Three proposed lower bounds for three attracting masses, 1, 1 and 2

In the 3D continuum (ħ = 1), three particles with masses 1, 1 and 2 have
H = p₁²/2 + p₂²/2 + p₃²/4 − 1/r₁₂ − 1/r₁₃ − 1/r₂₃.
E is the bottom of the spectrum at zero total momentum, with no exchange symmetry imposed.
Test these claims.
(a) Pair 13 has at least −1/3, and particle 2, with reduced mass 3/4, is bound best when the pair is one point, so E ≥ −1/3 − (3/4)·2²/2.
(b) The local energy of exp(−r₁₂/2 − 2r₁₃/3 − 2r₂₃/3) is −11/12 − (1/3)·cos θ₁ − (1/3)·cos θ₂ − (2/9)·cos θ₃, with θᵢ the angle at i. A triangle's cosines sum to at most 3/2, at 60°, so E ≥ −11/12 − (1/3 + 1/3 + 2/9)/2.
(c) The local energy of exp(−r₁₂/4 − r₁₃/3 − r₂₃/3) is at least its value for a large triangle, where the 1/r terms vanish and no cosine exceeds 1: E ≥ (−1/4 − 1/3 − 1/3 − 1/3 − 1/3 − 2/9)/4.

Final and intermediate bounds are rounded outwards (lower ones down, upper ones up) unless marked otherwise, with their coefficients rounded in the safe direction. Gaps come from the printed bounds.

1. A trial state. Any state's mean energy bounds E from above. Put r₁₂ = x + y, r₁₃ = x + z, r₂₃ = y + z, with volume r₁₂r₁₃r₂₃ dx dy dz. For the weight exp(−αx − βy − γz), let Π = αβγ. In units of 1/Π³, the overlap (the integral of 1) is 2(α + β + γ)(αβ + αγ + βγ) − 4Π, and the integral of 1/r₁₂ is 2α²β² + (α + β + γ)Π. By parts, ψ = e^(−F) has ⟨p²⟩ = ⟨∇²F⟩/2. Take ψ = exp(−r₁₂ − 3r₁₃/2 − 3r₂₃/2).
ψ² has (α, β, γ) = (5, 5, 6), Π = 150 and overlap 2·16·85 − 4·150 = 2120. 1/r₁₂ gives 2·25² + 2400 = 3650, 1/r₁₃ gives 2·30² + 2400 = 4200 and 1/r₂₃ gives 2·30² + 2400 = 4200.
Then p₁² gives 3650 + (3/2)·4200 = 9950, p₂² gives 3650 + (3/2)·4200 = 9950 and p₃² gives (3/2)·4200 + (3/2)·4200 = 12600. The kinetic energy is (1/2)·9950 + (1/2)·9950 + (1/4)·12600 = 13100 and the net attraction is 3650 + 4200 + 4200 = 12050.
Multiplying the exponents by λ gives ⟨H⟩ ≤ 6.1793λ² − 5.6839λ. At λ ≈ 0.4599, E ≤ −5.6839²/(4·6.1793) ≤ −1.307.

2. A bound that holds. Each of these momenta is conjugate to its pair's separation, and is squared using p₁ + p₂ + p₃ = 0:
k₁₂ = p₁/2 − p₂/2, k₁₂² = p₁²/2 + p₂²/2 − p₃²/4
k₁₃ = 0.6p₁ − 0.4p₃, k₁₃² = 0.6p₁² − 0.24p₂² + 0.4p₃²
k₂₃ = 0.6p₂ − 0.4p₃, k₂₃² = −0.24p₁² + 0.6p₂² + 0.4p₃²
The kinetic energy is at least 31k₁₂²/49 + 25k₁₃²/49 + 25k₂₃²/49, term by term:
p₁²: (1/2)(31/49) + 0.6·(25/49) − 0.24·(25/49) = 1/2
p₂²: (1/2)(31/49) − 0.24·(25/49) + 0.6·(25/49) = 1/2
p₃²: −(1/4)(31/49) + 0.4·(25/49) + 0.4·(25/49) = 1/4
As ak² − g/r ≥ −g²/(4a), E ≥ −(1/(31/49) + 2/(25/49))/4 = −4263/3100 ≥ −1.376.

3. The claims.
(a) comes to −1.834 (rounded down), and is sound. In Jacobi coordinates the kinetic energy has no cross term, and at fixed r₁₃ the outer part can be shared as 1 : 1 between two atoms.
(b) comes to about −1.361, which the bounds here don't decide. The argument fails. With unequal weights the equilateral triangle isn't the worst: the cosine terms reach ((1/3)·(1/3)/(2/9) + (1/3)·(2/9)/(1/3) + (1/3)·(2/9)/(1/3))/2 ≈ 0.4722, not 0.4444.
(c) comes to −0.452 (rounded down), and is false: the trial state lies at least 0.855 below it. Those exponents are half the cusp values, so −1/(2r₁₂) − 1/(2r₁₃) − 1/(2r₂₃) is left over and the local energy has no lower bound.

Result: −1.376 ≤ E ≤ −1.307. Relative to the trial state's total binding, 1.307, the gaps are 5.3% (shared kinetic energy) and 40.3% (claim (a)).